Ground-state positivity for the transverse-field Ising model on a star with five arms

Each site has a spin ½ with Pauli matrices X, Y, Z, and a string is a product of these. Without a trial state, bound ⟨O⟩ from below in every ground state, for
  (a) H = −3Z₁Z₂ − 3Z₁Z₃ − 4Z₁Z₄ − 3Z₁Z₅ − 4Z₁Z₆ − 2X₁ − X₂ − X₃ − X₄ − X₅ − X₆
    O = Z₁Z₄
  (b) H = 3Z₁Z₂ + 2Z₁Z₃ + 2Z₁Z₄ + 2Z₁Z₅ + 3Z₁Z₆ − X₁ − 3X₂ − X₃ − X₄ − X₅ − 3X₆
    O = −Z₁Z₆
  (c) H = −Z₁Z₂ − Z₁Z₃ − Z₁Z₄ − Z₁Z₅ − Z₁Z₆ − 4X₁ − X₂ − X₃ − X₄ − X₅ − X₆
    O = X₄
  (d) H = Z₁Z₂ + Z₁Z₃ + Z₁Z₄ + Z₁Z₅ + Z₁Z₆ − 2X₁ − 2X₂ − 2X₃ − 2X₄ − 2X₅ − 2X₆
    O = −Z₁Z₂

Lower bounds are rounded down. Percentages come from the rounded numbers as printed.

(a) No operator A can lower a ground state's energy E₀, so ⟨A†[H, A]⟩ = ⟨A†(H − E₀)A⟩ ≥ 0. Write Re for the Hermitian part. Squares have nonnegative means in any state. A commutator with H has mean 0 in any eigenstate. Take
  A₁ = 5Y₄ − 4iZ₁X₄ + 3iZ₄
    [H, A₁] = 40iZ₁X₄ − 38Y₄ + 16Y₁X₄ − 10iZ₄
    Re(A₁†[H, A₁]) = −380 + 352Z₁Z₄ + 64X₁ + 164X₄ + 48Y₁Y₄
  A₂ = 2Z₁Z₄ − 2X₁ − X₄ − 4iY₁Z₄
    A₂†A₂ = 25 − 16X₁ + 4X₁X₄ − 16Z₁Z₄ + 8Y₁Y₄
  i[H, Z₁Y₄]/2 = −4X₄ − 2Y₁Y₄ + Z₁Z₄, whose mean is 0
Let W = Re(A₁†[H, A₁]) + 4A₂†A₂ + 41(i[H, Z₁Y₄]/2), and compare it with O term by term:
operator | coefficient in W | in 329·O
Z₁Z₄ | 352 + 4·(−16) + 41 = 329 | 329
X₁ | 64 + 4·(−16) = 0 | 0
X₄ | 164 + 41·(−4) = 0 | 0
Y₁Y₄ | 48 + 4·8 + 41·(−2) = −2 | 0
X₁X₄ | 4·4 = 16 | 0
1 | −380 + 4·25 = −280 | 0
So 329·O = W + 280 + 2Y₁Y₄ − 16X₁X₄. As ⟨W⟩ ≥ 0 and no string's mean exceeds 1 in size, ⟨O⟩ ≥ (280 − 2 − 16)/329 = 262/329 ≥ 0.7963.

Numerically (uncertified) the mean is 0.961, of which the bound proves 83%.

(b) Take
  A₁ = 3X₆ − 2iZ₁Y₆
    [H, A₁] = 18iZ₁Y₆ − 12X₆ + 4Y₁Y₆ − 12Z₁Z₆
    Re(A₁†[H, A₁]) = −72 − 78Z₁Z₆ + 8X₁ + 24X₆
  A₂ = 3 − 2X₁ − 2X₆ + 3iY₁Z₆
    A₂†A₂ = 26 − 12X₁ − 12X₆ + 8X₁X₆ + 12Z₁Z₆ − 12Y₁Y₆
  i[H, Z₁Y₆]/2 = 3X₆ − Y₁Y₆ + 3Z₁Z₆, whose mean is 0
Let W = 2Re(A₁†[H, A₁]) + A₂†A₂ − 12(i[H, Z₁Y₆]/2):
operator | in W | in 180·O
Z₁Z₆ | 2·(−78) + 12 − 12·3 = −180 | −180
X₁ | 2·8 − 12 = 4 | 0
X₆ | 2·24 − 12 − 12·3 = 0 | 0
X₁X₆ | 8 | 0
Y₁Y₆ | −12 − 12·(−1) = 0 | 0
1 | 2·(−72) + 26 = −118 | 0
So 180·O = W + 118 − 4X₁ − 8X₁X₆. Thus ⟨O⟩ ≥ (118 − 4 − 8)/180 = 53/90 ≥ 0.5888.

Numerically the mean is 0.693, of which the bound proves 85%.

(c) Take
  A₁ = 4Z₄ − 3iY₄
    [H, A₁] = 6Z₁X₄ + 8iY₄ − 6Z₄
    Re(A₁†[H, A₁]) = −48 + 18Z₁Z₄ + 50X₄
  A₂ = 3Y₄ + 2iZ₄ − 2iZ₁X₄
    A₂†A₂ = 17 − 12X₄ − 12Z₁Z₄
Let W = 2Re(A₁†[H, A₁]) + 3A₂†A₂:
operator | in W | in 64·O
X₄ | 2·50 + 3·(−12) = 64 | 64
Z₁Z₄ | 2·18 + 3·(−12) = 0 | 0
1 | 2·(−48) + 3·17 = −45 | 0
So 64·O = W + 45. As ⟨W⟩ ≥ 0, ⟨O⟩ ≥ 45/64 ≥ 0.7031.

Numerically the mean is 0.947, of which the bound proves 74%.

(d) Take
  A₁ = 4X₂ − iZ₁Y₂
    [H, A₁] = 8iZ₁Y₂ − 2X₂ + 4Y₁Y₂ − 4Z₁Z₂
    Re(A₁†[H, A₁]) = −16 − 34Z₁Z₂ + 4X₁ + 4X₂
  A₂ = 2 − 3X₁ + iY₁Z₂ + X₁X₂
    A₂†A₂ = 15 + 6Z₁Z₂ − 12X₁ − 6X₂ + 4X₁X₂
Let W = 3Re(A₁†[H, A₁]) + A₂†A₂:
operator | in W | in 96·O
Z₁Z₂ | 3·(−34) + 6 = −96 | −96
X₁ | 3·4 − 12 = 0 | 0
X₂ | 3·4 − 6 = 6 | 0
X₁X₂ | 4 | 0
1 | 3·(−16) + 15 = −33 | 0
So 96·O = W + 33 − 6X₂ − 4X₁X₂. Thus ⟨O⟩ ≥ (33 − 6 − 4)/96 = 23/96 ≥ 0.2395.

Numerically the mean is 0.271, of which the bound proves 88%.